Bounds on the magnetization curve of the spin-1 Heisenberg antiferromagnet on the triangle-decorated PtS net, J = (1/3, 1/2, 1)

Spins 1 sit on the infinite PtS net with an extra site joined to both ends of every bond. Its 3D cell has twelve sites (A1, A2, B1, B2, C1 to C8), and B1(0,−1,0) is B1 shifted by (0,−1,0) cells. Each cell's 24 bonds form three symmetry classes:
class 1, J₁ = 1/3: A1–B1, A1–B1(0,−1,0), A1–B2(0,0,1), A1–B2(0,−1,1), A2–B1, A2–B1(−1,0,0), A2–B2, A2–B2(−1,0,0) (original bonds, making a connected net)
class 2, J₂ = 1/2: A1–C2(0,−1,1), A1–C4, A1–C6, A1–C7, A2–C1, A2–C3, A2–C5(−1,0,0), A2–C8 (making four-arm stars)
class 3, J₃ = 1: B1–C1, B1–C3(1,0,0), B1–C6(0,1,0), B1–C7, B2–C2, B2–C4(0,0,−1), B2–C5, B2–C8 (making four-arm stars)
H = Σ J Sᵢ·Sⱼ − h Σ Sᶻᵢ counts each bond once, with ħ = 1. Bound the ground-state energy per site e at every h ≥ 0, and the field h* at which all spins become polarized.

Decimal bounds and ranges are rounded outwards (lower ends down, upper ends up). Gaps and the trial energy's size come from the rounded bounds.

Let c₁, c₂, c₃ be the mean of ⟨S·S⟩ over each class, and m that of ⟨Sᶻ⟩, which by site letter is m = (1/6)m(A) + (1/6)m(B) + (2/3)m(C). Then e = (2/9)c₁ + (1/3)c₂ + (2/3)c₃ − hm. A piece with total spin T has Tᶻ ≤ T, so any rising line under its levels, plotted against T, is an operator inequality in Tᶻ. Averaged over the piece's symmetry copies, it holds for these means in any state. S₁, S₂, … are a piece's spins as listed, and a sum of spins shares its letter with its quantum number.

The bond A1–B1 has levels −2, −1, 1 at T = 0, 1, 2, so c₁ ≥ max[−2, m(A) + m(B) − 2, 2m(A) + 2m(B) − 3].
The bond A1–C2(0,−1,1) likewise gives c₂ ≥ max[−2, m(A) + m(C) − 2, 2m(A) + 2m(C) − 3].
The bond B1–C1 likewise gives c₃ ≥ max[−2, m(B) + m(C) − 2, 2m(B) + 2m(C) − 3].
(a) On the 5-site piece {B1, C1, C3(1,0,0), A1, C7}, K = S₄+S₅, L = S₂+S₃+K and T = S₁+L give S₁·L + S₄·S₅ = (1/2)T(T+1) − (1/2)L(L+1) + (1/2)K(K+1) − 3. Its lowest level for each T is −4, −5, −5, −4, 0, 5 at T = 0, 1, 2, 3, 4, 5, and Tᶻ averages to m(A) + m(B) + 3m(C). So
  c₁ + c₂ + 3c₃ ≥ max[−5, m(A) + m(B) + 3m(C) − 7, 4m(A) + 4m(B) + 12m(C) − 16, 5m(A) + 5m(B) + 15m(C) − 20].
(b) On the four-arm star {A1, C4, C6, C7, C2(0,−1,1)}, K = S₂+S₃+S₄+S₅ and T = S₁+K give S₁·K = (1/2)T(T+1) − (1/2)K(K+1) − 1. Its lowest level for each T is −2, −3, −4, −5, −1, 4 at T = 0, 1, 2, 3, 4, 5, and Tᶻ averages to m(A) + 4m(C). So
  4c₂ ≥ max[−5, 4m(A) + 16m(C) − 17, 5m(A) + 20m(C) − 21].
(c) The four-arm star {B1, C1, C7, C3(1,0,0), C6(0,1,0)} has the levels of (b), and Tᶻ averages to m(B) + 4m(C). So
  4c₃ ≥ max[−5, 4m(B) + 16m(C) − 17, 5m(B) + 20m(C) − 21].
(d) On the triangle {A2, B1, C1}, T = S₁+S₂+S₃ gives S₁·S₂ + S₁·S₃ + S₂·S₃ = (1/2)T(T+1) − 3. Its lowest level for each T is −3, −2, 0, 3 at T = 0, 1, 2, 3, and Tᶻ averages to m(A) + m(B) + m(C). So
  c₁ + c₂ + c₃ ≥ max[−3, m(A) + m(B) + m(C) − 3, 2m(A) + 2m(B) + 2m(C) − 4, 3m(A) + 3m(B) + 3m(C) − 6].

Minimizing e under these, with c₁ ≤ 1, c₂ ≤ 1, c₃ ≤ 1, |m(A)| ≤ 1, |m(B)| ≤ 1 and |m(C)| ≤ 1, gives a broken line:
h | optimal c₁, c₂, c₃ | optimal m(A), m(B), m(C) | e ≥
0 to 16/9 | −3/16, −5/4, −19/16 | −1/4, −3/16, 13/16 | −5/4 − (15/32)h
16/9 to 2 | 1/4, −5/4, −5/4 | 0, 0, 3/4 | −43/36 − (1/2)h
2 to 20/9 | 1/4, −1, −5/4 | 1/4, 0, 3/4 | −10/9 − (13/24)h
20/9 to 23/9 | −5/8, −1/4, −9/8 | 1/2, −3/8, 7/8 | −35/36 − (29/48)h
23/9 to 16/3 | −27/16, 11/16, −1 | 3/4, −3/4, 1 | −13/16 − (2/3)h
16/3 to 11/2 | −15/16, 11/16, −1/4 | 3/4, 0, 1 | −7/48 − (19/24)h
11/2 to 41/6 | −3/4, 3/4, 0 | 4/5, 1/5, 1 | 1/12 − (5/6)h
above 41/6 | 1, 1, 1 | 1, 1, 1 | 11/9 − h
As e is concave in h, and its slope is at least −1, only the corners need proof, each by a positive combination of the inequalities. For example:
  h = 0: e = (2/9)(c₁ + c₂ + 3c₃) + (1/9)c₂ ≥ −10/9 − 5/36 = −5/4
  h = 23/9: e = (11/72)(c₁ + c₂ + 3c₃ − m(A) − m(B) − 3m(C)) + (1/36)(4c₂ − 5m(A) − 20m(C)) + (5/36)(c₃ − m(B) − 4m(C)) + (1/216)(c₁ + c₂ + c₃ − m(A) − m(B) − m(C)) + (7/108)(c₁ + c₂ + c₃ − 2m(A) − 2m(B) − 2m(C)) ≥ −77/72 − 7/12 − 85/144 − 1/72 − 7/27 = −1087/432
  h = 41/6: e = (7/9)(−m(C)) + (1/6)(c₁ + c₂ + 3c₃ − 5m(A) − 5m(B) − 15m(C)) + (1/36)(4c₂ − 5m(A) − 20m(C)) + (1/36)(4c₃ − 5m(B) − 20m(C)) + (1/18)(c₁ + c₂ + c₃ − 3m(A) − 3m(B) − 3m(C)) ≥ −7/9 − 10/3 − 7/12 − 7/12 − 1/3 = −101/18

Trial states give upper bounds. In the cone state the spins have azimuth 0° at A1, 0° at A2, 0° at B1, 0° at B2, 180° at C1, 180° at C2, 180° at C3, 180° at C4, 180° at C5, 180° at C6, 180° at C7, 180° at C8 in every cell, and one polar angle θ. So e ≤ −(7/9) sin²θ + (11/9) cos²θ − h cos θ, which is least at cos θ = (1/4)h, up to 1.
State 1 has B1 and B2 down and the rest up: c₁ = −1, c₂ = 1, c₃ = −1 and m = 2/3, so e ≤ −5/9 − (2/3)h.
State 2 has all spins up: c₁ = 1, c₂ = 1, c₃ = 1 and m = 1, so e ≤ 11/9 − h.

The pieces are added one at a time below. Gaps are relative to 0.777, the size of the trial energy at h = 0. The last column is what the inequalities allow once e is at most the trial energy, before that is rounded.
h | e ≥ from bonds | with (a) | with (b) | with (c) | with (d) | e ≤ | gap | m over its saturated value
0 | −2.445 | −1.334 | −1.250 | −1.250 | −1.250 | −0.777 (cone) | 61% | ≤ 0.68
1 | −2.778 | −1.834 | −1.750 | −1.739 | −1.719 | −1.222 (state 1) | 64% | ≤ 0.73
2 | −3.112 | −2.378 | −2.278 | −2.267 | −2.195 | −1.888 (state 1) | 40% | 0.31 to 0.75
3 | −3.612 | −3.045 | −2.945 | −2.891 | −2.813 | −2.555 (state 1) | 33% | 0.43 to 0.78
4 | −4.112 | −3.712 | −3.612 | −3.528 | −3.480 | −3.222 (state 1) | 33% | 0.51 to 0.85
5 | −4.778 | −4.378 | −4.278 | −4.181 | −4.146 | −3.888 (state 1) | 33% | 0.56 to 0.94
6 | −5.556 | −5.075 | −4.977 | −4.931 | −4.917 | −4.777 (state 2) | 18% | 0.65 to 1.00

Above h = 41/6 the lower bound equals the polarized state's energy, so h* ≤ 41/6. The cone is lower than that state up to h = 4. Small tilts εu, with u = −2, −2, 6, 6, −1, −1, −1, −1, −1, −1, −1, −1 on A1, A2, B1, B2, C1, C2, C3, C4, C5, C6, C7, C8, do better. As Σ(uᵢ − uⱼ)² is 512, 8 and 392 by class, they change a cell's energy by ε²/2 times hΣSᵢuᵢ² − ΣJSᵢSⱼ(uᵢ − uⱼ)² = 88h − 1700/3, which is negative for h < 425/66. So 6.439 ≤ h* ≤ 6.834.